The transverse-field Ising model on a rectified triangular prism, at Γ = 1

With Pauli matrices on 9 sites, H = C − Γ Σ Xᵢ and C = Σ J ZᵢZⱼ over 18 bonds:
J = 2 on 1–2, 1–6, 2–6, 4–8, 4–9, 8–9
J = 1 on 1–3, 1–5, 2–3, 2–7, 3–4, 3–8, 4–5, 5–6, 5–9, 6–7, 7–8, 7–9
Bound the lowest energy E₀.

Bounds are rounded outwards (lower ones down, upper ones up), and the values g(b) are rounded down before they are summed. Errors come from the printed bounds.

C is least, −8, in 72 configurations, such as {1,4,7} down, which frustrates 2–3, 2–6, 3–8, 5–6, 5–9, 8–9. So −8 − 9×1 = −17 ≤ E₀ ≤ −9, the energy with every X = 1. Give each site half of its bonds' energy, of size at most ½Σ|J|. Xᵢ anticommutes with that, so E₀ ≥ −3×√(1² + 2²) − 6×√(1² + 3²) ≥ −25.682. That ignores frustration. Sharing out only 0.15C, and bounding the rest by C's minimum, E₀ ≥ −0.85×8 − 3×√(1² + 0.3²) − 6×√(1² + 0.45²) ≥ −16.512.

No off-diagonal element is positive, so E₀ ≥ min Hψ/ψ over configurations, for any ψ > 0 (Barta). Take ψ = r^(C/2) with r = 0.77. If flipping site i raises C by 2bᵢ, then Hψ/ψ = Σ g(bᵢ) with g(b) = −b/2 − 0.77ᵇ, which is at least −3.209 at b = 6, −2.352 at 4, −1.593 at 2, −1 at 0, −0.687 at −2, −0.845 at −4, −1.798 at −6. The worst configuration at each value of C:
C | configurations | down spins of the worst | Hψ/ψ
−8 | 72 | {1,4,7} | 2g(6) + g(4) + 6g(0) ≥ −14.77
−4 | 156 | {1,2,4} | g(6) + 4g(2) + g(0) + 3g(−2) ≥ −12.642
0 | 122 | {1,4} | 2g(6) + 2g(0) + 4g(−2) + g(−4) ≥ −12.011
4 | 72 | {2,5} | g(6) + g(4) + 2g(0) + 2g(−2) + 2g(−4) + g(−6) ≥ −12.423
8 | 54 | {1,2} | 3g(2) + g(0) + 2g(−2) + 3g(−6) ≥ −12.547
12 | 28 | {1} | g(6) + 4g(−2) + g(−4) + 3g(−6) ≥ −12.196
16 | 6 | {3} | g(4) + 6g(−4) + 2g(−6) ≥ −11.018
24 | 2 | {} | 3g(−4) + 6g(−6) ≥ −13.323
So Barta's bound is E₀ ≥ −14.77.

The eigenvector certifies −13.40980 ≤ E₀ ≤ −13.40979. It has mean X ≈ 0.75, and weight ≈ 0.75 on the 72 minima of C. Optimized Barta and Rayleigh bounds, with sizes counted after symmetry, and errors from that upper end relative to the 4.40979 that it gains below −9:
  log ψ ∝ C (1 parameter): −14.743 (30%) and −13.229 (4.1%)
  a weight per bond (2 parameters): −14.699 (29%) and −13.251 (3.6%)
  + ZᵢZⱼ at distance 2 (6 parameters): −13.754 (7.8%) and −13.394 (0.36%)
  + any function of each bᵢ (11 parameters): −13.482 (1.6%) and −13.4078 (0.045%)
Minimizing ⟨H⟩ subject only to ⟨O†O⟩ ≥ 0 needs no enumeration. It gives −14.564 (26%; 20 moments) with O spanned by 1 and single Paulis, −14.297 (20%; 43 moments) with bond ZZ too and −13.453 (0.98%; 265 moments, 0.4 s) with all bond strings.

The two simple lower bounds at other fields, each retuned, with wC shared out among the sites and the rest bounded by C's minimum:
Γ | w | anticommutation ≥ | r | Barta ≥ | E₀ ≤
0.25 | 0.05 | −10.16 | 0.62 | −9.57 | −9.09
3 | 0.4 | −33.51 | 0.878 | −30.54 | −29.18
10 | 1 | −93.24 | 0.9546 | −91.44 | −90.80